Ground-state bootstrap of a chain of quartic oscillators

On the whole of ℝ³, with ħ = 1, H = ½(p_x² + p_y² + p_z²) + V and
  V = 0.5(x⁴ + y⁴ + z⁴) + 0.25[(x − y)² + (y − z)²].
Bound the ground energy E₀ on both sides.

Bounds, including derived ones, are rounded outwards (lower ones down, upper ones up). Widths and growth factors come from the printed numbers, and keep two significant digits.

Expanded, V = 0.5x⁴ + 0.5y⁴ + 0.5z⁴ + 0.25x² − 0.5xy + 0.5y² − 0.5yz + 0.25z². The ground state is invariant under (x, y, z) → (−x, −y, −z) and (x, z) → (z, x). The partial derivatives of V are
  V_x = 2x³ + 0.5x − 0.5y
  V_y = 2y³ − 0.5x + y − 0.5z
  V_z = 2z³ − 0.5y + 0.5z
Stationarity, ⟨[H, O]⟩ = 0, gives
  O = xp_x: ⟨p_x²⟩ = 2⟨x⁴⟩ + 0.5⟨x²⟩ − 0.5⟨xy⟩
  O = yp_y: ⟨p_y²⟩ = 2⟨y⁴⟩ − 0.5⟨xy⟩ + ⟨y²⟩ − 0.5⟨yz⟩
  O = xp_y − yp_x: −2⟨x³y⟩ + 2⟨xy³⟩ − 0.5⟨x²⟩ + 0.5⟨xy⟩ − 0.5⟨xz⟩ + 0.5⟨y²⟩ = 0
  O = yp_z − zp_y: −2⟨y³z⟩ + 2⟨yz³⟩ + 0.5⟨xz⟩ − 0.5⟨y²⟩ − 0.5⟨yz⟩ + 0.5⟨z²⟩ = 0
So E₀ = ⟨ε⟩, with ε = 1.5x⁴ + 1.5y⁴ + 1.5z⁴ + 0.5x² − xy + y² − yz + 0.5z².

Every state has ⟨O†O⟩ ≥ 0, and the ground state also has ⟨O†[H, O]⟩ ≥ 0, as O cannot lower its energy. For O = ∂_x + W, with a polynomial W, these are ⟨P⟩ ≥ 0 and ⟨N⟩ ≥ 0, where
  P = xV_x + W² − W_x, N = ½V_xx − 2WV_x + 0.5|∇W|², and likewise in the other variables.

From below:
  O = ∂_x + 1.2x − 0.2y: P₁ = 2x⁴ + 1.94x² − 0.98xy + 0.04y² − 1.2
  O = ∂_y − 0.2x + 1.3y − 0.2z: P₂ = 2y⁴ + 0.04x² − 1.02xy + 0.08xz + 2.69y² − 1.02yz + 0.04z² − 1.3
  O = ∂_z − 0.2y + 1.2z: P₃ = 2z⁴ + 0.04y² − 0.98yz + 1.94z² − 1.2
  ε − 0.5P₁ − 0.5P₂ − 0.5P₃ = 0.5x⁴ + 0.5y⁴ + 0.5z⁴ − 0.49x² − 0.04xz − 0.385y² − 0.49z² + 1.85
This equals 1.5 + vᵀGv, where the positive pivots of G's Gaussian elimination show that it is a sum of squares:
  v = (z², y², xz, x², 1), G = [0.5, 0, 0, −0.02, −0.245; 0, 0.5, 0, 0, −0.1925; 0, 0, 0.04, 0, −0.02; −0.02, 0, 0, 0.5, −0.245; −0.245, −0.1925, −0.02, −0.245, 0.35], pivots ≈ 0.50, 0.50, 0.040, 0.50, 0.016
Hence E₀ ≥ 1.5.

From above:
  O = ∂_x + 2.1x: N₄ = −8.4x⁴ + 0.9x² + 2.1xy + 2.455
  O = ∂_y + 2.1y: N₅ = −8.4y⁴ + 2.1xy − 1.2y² + 2.1yz + 2.705
  O = ∂_z + 2.1z: N₆ = −8.4z⁴ + 2.1yz + 0.9z² + 2.455
  −ε − 0.24N₄ − 0.24N₅ − 0.24N₆ = 0.516x⁴ + 0.516y⁴ + 0.516z⁴ − 0.716x² − 0.008xy − 0.712y² − 0.008yz − 0.716z² − 1.8276
This equals −2.6 + vᵀGv:
  v = (z², yz, y², xy, x², 1), G = [0.516, 0, −0.01, 0, 0, −0.358; 0, 0.02, 0, 0, 0, −0.004; −0.01, 0, 0.516, 0, −0.01, −0.356; 0, 0, 0, 0.02, 0, −0.004; 0, 0, −0.01, 0, 0.516, −0.358; −0.358, −0.004, −0.356, −0.004, −0.358, 0.7724], pivots ≈ 0.52, 0.020, 0.52, 0.020, 0.52, 0.0087
Hence E₀ ≤ 2.6.

Give weight 1 to x, y and z and weight 2 to each momentum. Both conditions, for all O up to a total weight, and stationarity, for products of two such O, form a semidefinite program in the moments. Its least and greatest ⟨H⟩ bound E₀, and its duals are checked exactly. The width between the bounds is relative to the zero-point energy, E₀ − min V ≈ 1.91.

constraints | free moments | lower | upper | width | seconds
⟨V⟩ with position moments only | 13 | 0 | none | — | 0.03
weight 2, without ⟨O†[H, O]⟩ ≥ 0 | 12 | 1.53 | none | — | 0.04
weight 2 (13 operators) | 12 | 1.53 | 2.56 | 0.54 | 0.06
weight 3 (32 operators) | 32 | 1.9102 | 1.949 | 0.020 | 0.2
weight 4 (71 operators) | 65 | 1.913061 | 1.91354 | 2.5×10⁻⁴ | 1
weight 5 (140 operators) | 129 | 1.91307326 | 1.91307378 | 2.7×10⁻⁷ | 7

Trial states give E₀ ≤ 1.930 (Hartree product) and E₀ ≤ 1.91307329 (24 oscillator states a variable). The bootstrap's upper bound passes the first at weight 4.

With constraints left out at weight 4, each bound's distance from the opposite end of the best interval, [1.91307326, 1.91307329], grows by the factor in brackets:

restriction | lower | upper
no O above weight 2 mixes variables | 1.912987 (×7.0) | 1.91393 (×1.8)
no O above weight 2 mixes three variables | 1.913061 (×1.0) | 1.91354 (×1.0)
⟨O†[H, O]⟩ ≥ 0 only to weight 3, stationarity kept | 1.9102 (×230) | 1.949 (×77)
⟨O†O⟩ only to weight 3 | 1.9104 (×220) | 1.924 (×23)
no O of weight 4 acts on x or z | 1.9109 (×180) | 1.939 (×56)

The same constraints bound other means. The further columns are uncertified.

mean of | certified at weight 4 | a loose optimum at weight 2, without ⟨O†[H, O]⟩ ≥ 0 | Hartree product state
x² | [0.33471, 0.33529] | 0.44 | 0.33
y² | [0.31315, 0.31350] | 0.40 | 0.31
xy | [0.03335, 0.03358] | 0.072 | 0 within 10⁻⁴
xz | [0.00530, 0.00560] | 0.019 | 0 within 10⁻⁴
x⁴ | [0.30767, 0.30796] | 0.20 | 0.30
p_x² | [0.76623, 0.76655] | 0.58 | 0.77

The covariance of x and y is in [0.03335, 0.03358], so they are correlated. O = x + 0.99y + z − 0.06x³ − 0.01x²y − 0.01yz² − 0.06z³ has zero mean, ⟨O[H, O]⟩ ≤ 1.3719 and ⟨O²⟩ ≥ 1.0344, so E₁ − E₀ ≤ 1.327 (diagonalization gives 1.321). The variance of x is at least 0.334, so the dipole sum rule makes its polarizability at least 4 × 0.334² ≥ 0.446.